A moment bootstrap for the extended Hubbard model on the square lattice with diagonal bonds at n = 1

Spin-½ electrons move on an infinite two-dimensional lattice. The bond vectors, in the lattice basis, are of two types:
  α (sides): (1,0), (0,1), with t = 1, V = 1
  β (diagonals): (1,1), (1,−1), with t = 0.25, V = 0.25
Each site has eight bonds.

  H = Σ_bonds [−t T_ij + V q_i q_j] + Σ_sites (U/2) q_i²,

with T_ij = Σ_σ (c†_iσ c_jσ + h.c.) and q_i = n_i − 1. Here U = 10. There is n = 1 electron per site, and e is the ground-state energy per site. Which families of operators raise the lower bound on e most?

Bounds on e are rounded outwards (lower ones down, upper ones up). Gaps and percentages come from the rounded bounds.

For any operators O_a, the matrix ⟨O_a† O_b⟩ is positive semidefinite. The expectation values (moments) of a ground state averaged over the symmetries of H obey this. So the least energy of all symmetric moments that do, and that have the given density, is a lower bound, which a sum of squares certifies. Sites are named by position, so 10 is the site at (1,0). The equation of motion
  [c↑(11), H] = −0.25 [c↑(00) + c↑(02) + c↑(20) + c↑(22)] − [c↑(01) + c↑(10) + c↑(12) + c↑(21)] + 10(n↓(11) − ½) c↑(11) + 0.25 [q(00) + q(02) + q(20) + q(22)] c↑(11) + [q(01) + q(10) + q(12) + q(21)] c↑(11)
suggests which O to try.

Positive density matrices on single bonds, kept throughout, give e ≥ −3.9039. At that optimum the amplitudes g = ⟨c†_i↑ c_j↑⟩ around a site have Σg² = 8 × 0.485² ≈ 1.882, above Pauli's limit ⟨n↑⟩(1 − ⟨n↑⟩) = 0.500 × 0.500 ≈ 0.250. Operators are taken from windows: those of radius 0 to 3, counted in bonds, around the sites 00 01 10 11 hold 4, 16, 36 and 64 sites. Taking as O every c_i and c†_i in the largest window gives −1.5743. That optimum has Σg² = 4 × 0.2015² + 4 × 0.0341² ≈ 0.167. The site is empty, spin up, spin down or doubly occupied with probabilities 0.0212, 0.4788, 0.4788 and 0.0212, for which Cauchy–Schwarz allows 0.4788(√0.0212 + √0.0212)² ≈ 0.041, so no state has these moments. Adding b_iσ = (2n_i,−σ − 1)c_iσ gives −0.9036. With windows of radius 0, 1, 2 and 3 this bound is −1.2361, −0.9545, −0.9102 and −0.9036.

Upper bounds come from trial states. Uncorrelated sites, filled at random so as to minimize just the on-site terms, have energy 0. A Hartree–Fock state in a doubled cell (local spins up to 0.46, hardly any net spin) gives e ≤ −0.4180. Separate strips holding 3/4 of the bonds, in matrix-product states of bond dimension 120, give e ≤ −0.4114. A gap is the distance from a lower bound to −0.4180, relative to the energy 0.4180 gained over the uncorrelated sites.

Each round now tries every remaining family and keeps the best. One-site operators fill the window of radius 1, and the others that of radius 0, which has 6 bonds. Here a pair i, j is a bond; a triple i, j, k is any three connected sites; S is the spin. Adjoints and all spin components are included. The 4-site ρ is the density matrix of the sites 00 01 10 11. A ground state also has ⟨[H, O]⟩ = 0, which is tried for number-conserving O of low degree whose equation needs no new moments. Each entry is the rise of the rounded lower bound, in percent of the distance 0.4856 from −0.9036 to the upper bound, and 0 stands for anything under 0.05.
family | new moments at first | round 1 | round 2 | round 3 | round 4 | round 5 | round 6
{n_i, n_i², S_i, c†_i c_j} | 63 | 33.4 | 0 | 0 | 0 | 0 | 0
{c_i c_i, c_i c_j} | 24 | 0 | 0 | 0 | 0 | 0 | 0
q_i c_j | 147 | 42.6 | kept | kept | kept | kept | kept
S_i c_j | 149 | 13.1 | 12.2 | kept | kept | kept | kept
c†_i c_j c_j | 151 | 1.0 | 1.5 | 1.1 | 0.1 | 0.2 | 0.3
S_i S_j | 4 | 0 | 0 | 0 | 0 | 0 | 0
q_i q_j | 3 | 0 | 0 | 0 | 0 | 0 | 0
{c†_i b_j, b†_i b_j} | 41 | 8.2 | 0 | 0 | 0 | 0 | 0
S_i b_j | 149 | 16.7 | 9.9 | 6.8 | kept | kept | kept
q_i b_j | 147 | 37.4 | 1.5 | 0.2 | 0.6 | 0.3 | kept
c†_i c_j c_k | 389 | 1.0 | 0.8 | 0.3 | 0.1 | 0.1 | 0.1
c_i c_j c_k | 14 | 0 | 0 | 0 | 0 | 0 | 0
4-site ρ | 157 | 29.5 | 0.4 | 0.5 | 0.8 | kept | kept
⟨[H, O]⟩ = 0 | 0 | no equations | no equations | no equations | no equations | no equations | no equations
Most of what q_i b_j offered in round 1 is also supplied by q_i c_j. Most of what {n_i, n_i², S_i, c†_i c_j} offered in round 1 is also supplied by q_i c_j.

In the ladder each row adds to those above it. The last columns are some uncertified means at one optimum. Sums and limits use their unrounded values.
added | moments | largest matrix | seconds for this solve alone | lower bound | gap | q_i² | T_ij on α | q_i q_j on α | T_ij on β | S_i·S_j on β | Σg² | its Cauchy–Schwarz limit
bonds only | 18 | 4 | <0.1 | −3.9039 | 834% | 0.379 | 1.940 | −0.379 | 1.940 | −0.466 | 1.882 | 0.235
c_i | 51 | 64 | 0.1 | −1.5743 | 277% | 0.042 | 0.806 | −0.042 | 0.136 | −0.265 | 0.167 | 0.041
b_i | 117 | 128 | 0.6 | −0.9036 | 116% | 0.169 | 0.666 | −0.169 | 0.066 | −0.190 | 0.112 | 0.140
q_i c_j | 264 | 140 | 1 | −0.6968 | 67% | 0.098 | 0.542 | −0.027 | 0.095 | −0.242 | 0.076 | 0.088
S_i c_j | 413 | 152 | 1 | −0.6377 | 53% | 0.106 | 0.536 | −0.034 | 0.047 | 0.108 | 0.072 | 0.095
S_i b_j | 565 | 164 | 2 | −0.6046 | 45% | 0.108 | 0.527 | −0.034 | 0.046 | 0.097 | 0.070 | 0.097
4-site ρ | 680 | 164 | 4 | −0.6006 | 44% | 0.109 | 0.527 | −0.034 | 0.046 | 0.103 | 0.070 | 0.097
q_i b_j | 812 | 176 | 4 | −0.5990 | 43% | 0.109 | 0.526 | −0.033 | 0.046 | 0.102 | 0.070 | 0.097
c†_i c_j c_j | 949 | 188 | 6 | −0.5976 | 43% | 0.109 | 0.525 | −0.033 | 0.046 | 0.103 | 0.069 | 0.097
all the others at once | 1428 | 212 | 12 | −0.5921 | 42% | 0.096 | 0.498 | −0.028 | 0.039 | 0.106 | 0.062 | 0.087
A spin with eight neighbours has Σ_j S_i·S_j ≥ −2.5. In the row 'q_i c_j', a site holds a spin with probability 0.902, which allows −2.255, yet the sum is −2.927. The later rows respect this to 0.01.

From the bound −0.5976 after round 6, leaving out c_i costs 0.3279; b_i costs 0.2911; S_i c_j costs 0.0368; S_i b_j costs 0.0298; q_i c_j costs 0.0210; 4-site ρ costs 0.0036; q_i b_j costs 0.0020; c†_i c_j c_j costs 0.0014.

The gap 0.1741 of the best bound splits among the terms of H by the difference of their uncertified means:
term | coefficient per site | mean in the bound | in the best trial state | part of the gap
q_i² | 5 | 0.0961 | 0.0821 | −0.0700
T_ij on α bonds | −2 | 0.4977 | 0.3945 | 0.2064
q_i q_j on α bonds | 2 | −0.0282 | −0.0195 | 0.0174
T_ij on β bonds | −0.5 | 0.0388 | 0.0000 | 0.0194
q_i q_j on β bonds | 0.5 | −0.0024 | −0.0008 | 0.0008
These approximate parts add up to 0.1740.

Result: −0.5921 ≤ e ≤ −0.4180, a gap of 42%.